Ground state of 22 particles with the Yukawa repulsion exp(−2r)/r on a cone

22 identical classical particles lie on the cone z = 0.5ρ, ρ ≤ 1 (ρ is the distance from the z axis). Each of the 231 pairs adds v = exp(−2r)/r, with r the straight-line distance. Enclose the lowest energy E₀ over all configurations.

Bounds are rounded outwards (lower ones down, upper ones up). Gaps come from the printed bounds.

The tangent in r² at r = 1.45 gives v ≥ 0.11194 − 0.035195r² (rounded outwards). All points lie in a ball of squared radius 1, so Σ_pairs r² ≤ 484, and E₀ ≥ 8.8. A regular 22-gon at ρ = 1 has the distances 0.285, 0.563, 0.831, 1.081, 1.31, 1.511, 1.683, 1.819, 1.919, 1.98, 2. Unrounded, they give v = 1.99, 0.575, 0.228, 0.106, 0.0556, 0.0322, 0.0205, 0.0145, 0.0112, 0.00964, 0.00916, so E₀ ≤ 67.1.

The best of 600 numerical descents (point group C1), with its particles grouped by place on the meridian, and with distances and energies from the unrounded positions:
particles | ρ | z | azimuths φ (°) | nearest r | Σv within
1 | 0 | 0 | – | 0.565 | 0
5 | 0.505 | 0.253 | 39 111 183 255 327 | 0.55 to 0.57 | 3.327
16 | 1 | 0.5 | 0 22 45 68 90 112 135 157 180 203 225 247 270 292 315 338 | 0.39 | 26.341
Pairs between rows add 2.860 (1 with 2), 1.530 (1 with 3), 14.247 (2 with 3). The total, verified and rounded up, gives E₀ ≤ 48.305.

Let K(x, x′) = Σ_m K_m(s, s′) cos m(φ − φ′), s being the place on the meridian. If each K_m is a positive semidefinite form in a few functions of s, then Σ_ij K, with i = j included, is a sum of squares. Subtracting it and sharing the one-body terms among the pairs gives E₀ ≥ 231 min [v − 2K(x, x′) + W(x) + W(x′)] with W = −K(x, x)/21. With functions adapted to the trial configuration above, a semidefinite program picks K at sampled positions, and the minimum is then bounded rigorously on small cells that cover all positions. Its dual, the relaxed optimum, is a pair distribution that no configuration need have. The table gives its (uncertified) particle count and mean z in zones cut midway between the rows above. Gaps are relative to 22a|v′(a)| = 46.2, with a = 0.389 the median nearest distance.
functions for m = 0, 1, … | relaxed optimum | lower bound | gap | seconds
4 2 1 1 1 | 0.06 at 0.05, 3.12 at 0.2, 18.82 at 0.5 | 32.9 | 33% | 4.2
5 3 2 2 1 1 1 | 0.64 at 0.01, 3.58 at 0.22, 17.78 at 0.5 | 41.96 | 14% | 4.6
6 4 4 3 3 3 2 1 1 1 1 | 1 at ≈0, 5.06 at 0.26, 15.94 at 0.5 | 47.393 | 2.0% | 6.3
8 6 6 5 5 4 4 3 3 3 2 2 1 1 1 1 | 1 at ≈0, 5.48 at 0.26, 15.52 at 0.5 | 48.203 | 0.22% | 7.7
11 9 8 8 7 7 6 6 5 5 4 4 3 3 2 2 2 2 1 1 1 1 | 1 at ≈0, 5.47 at 0.26, 15.53 at 0.5 | 48.208 | 0.21% | 9.0

A harmonic costs nothing on a thin ring where its own sum vanishes. On the trial's largest row, the unrounded angles give Σ_ij cos m(φ − φ′) = 7×10⁻⁷, 0, 0, 4×10⁻⁹, 0.01, 3×10⁻⁵, 0, 0, 0, 6×10⁻⁵, 0.05, 2×10⁻⁷, 0, 0 for m = 1 to 14. Of the best kernel's gap of 0.097 (with shares from unrounded values), 53% is the trial's Σ_ij K, led by m = 0 (40%) and m = 10 (9%). Passing from sampled positions to whole cells loses 21%, and the rest is pairs above the minimum.

The number n of particles with z < 0.375 is 6 in the trial and 6.47 in the best kernel's relaxed optimum. Once n is fixed, pairs with two, one or no particles there can have separate minima. For n = 6 a new kernel gives 15 × 0.141335 + 96 × 0.211813 + 120 × 0.215255 ≥ 48.284. One more kernel is made for n = 0 to 5 together and one for n = 7 to 22 together (23 s in all), and each n takes the best bound from any kernel, the earlier ones included:
n | E, at least
0 to 3 | 50.668
4 | 49.948
5 | 49.066
6 | 48.284
7 | 48.292
8 | 48.651
9 to 22 | 49.020
Bounds above 48.305 rule out all but n = 6 and 7 for a ground state. In all, 48.284 ≤ E₀ ≤ 48.305, a gap of 0.045% against the tangent's 86%.